Two coupled potential curves

(a) A particle on the line with two internal states has H = −d²/dx² + [[V₁, C], [C, V₂]] (ħ²/2m = 1), with V₁ = x² + 2x, V₂ = x² + 1 and C = x/2. Enclose its lowest energy E₀.
(b) As in (a), with V₂ = x² + 4.

Bounds are rounded outwards (lower ones down, upper ones up). Gaps and percentages come from the rounded numbers as printed.

(a) Each channel obeys −d²/dx² ≥ W′ − W² with a W of its own. So with Uᵢ = Vᵢ + Wᵢ′ − Wᵢ², H ≥ E if U₁ > E and (U₁ − E)(U₂ − E) ≥ C² everywhere.

Take W₁ = W₂ = 3x/4 + 3/4, and E = −2/5. Then
  U₁ − E = 7x²/16 + 7x/8 + 47/80 = (7/16)(x + 1)² + 3/20
  U₂ − E = 7x²/16 − 9x/8 + 127/80
  (U₁ − E)(U₂ − E) − C² = 49x⁴/256 − 7x³/64 − 181x²/640 + 233x/320 + 5969/6400 = (x + 1)²[(49/256)(x − 9/7)² + 2119/14240] + (4/89)(x + 129/40)²
so E₀ ≥ −2/5 = −0.4.

Upper bound. Put exp(−a(x − bᵢ)²/2) in channel i, with overlap exp(−a(b₁ − b₂)²/4). For a = 1, b₁ = −1 and b₂ = −1, the channels' energies are 1/2 + 1/2 − 1 = 0 and 1/2 + 1/2 + 2 = 3, and their coupling is −1/2. So E₀ ≤ 3/2 − √((3/2)² + 1/4) = 3/2 − √10/2 < −0.081.

So −0.400 ≤ E₀ ≤ −0.081, a gap of 32% of the height above the lower adiabatic curve's minimum (0.997). Numerically (uncertified) E₀ ≈ −0.0871. On the same scale the lower bound misses it by 31%, and the upper by 0.61%.

(b) Take W₁ = W₂ = 7x/8 + 7/8, and E = −1/5. Then
  U₁ − E = 15x²/64 + 15x/32 + 99/320 = (15/64)(x + 1)² + 3/40
  U₂ − E = 15x²/64 − 49x/32 + 1379/320
  (U₁ − E)(U₂ − E) − C² = 225x⁴/4096 − 255x³/1024 + 235x²/2048 + 7917x/5120 + 136521/102400 = (225/4096)(x² − 34x/15 − 19/5)² + (1/4)(x + 6/5)² + 9/50
so E₀ ≥ −1/5 = −0.2.

For a = 1, b₁ = −1 and b₂ = −3/2, the channels' energies are 1/2 + 1/2 − 1 = 0 and 1/2 + 1/2 + 25/4 = 29/4, and their coupling is −5e^(−1/16)/8. So E₀ ≤ 29/8 − √((29/8)² + 25e^(−1/8)/64) < −0.047.

So −0.200 ≤ E₀ ≤ −0.047, a gap of 15% of the height above the lower adiabatic curve's minimum (0.993). Numerically (uncertified) E₀ ≈ −0.0498. On the same scale the lower bound misses it by 15%, and the upper by 0.28%.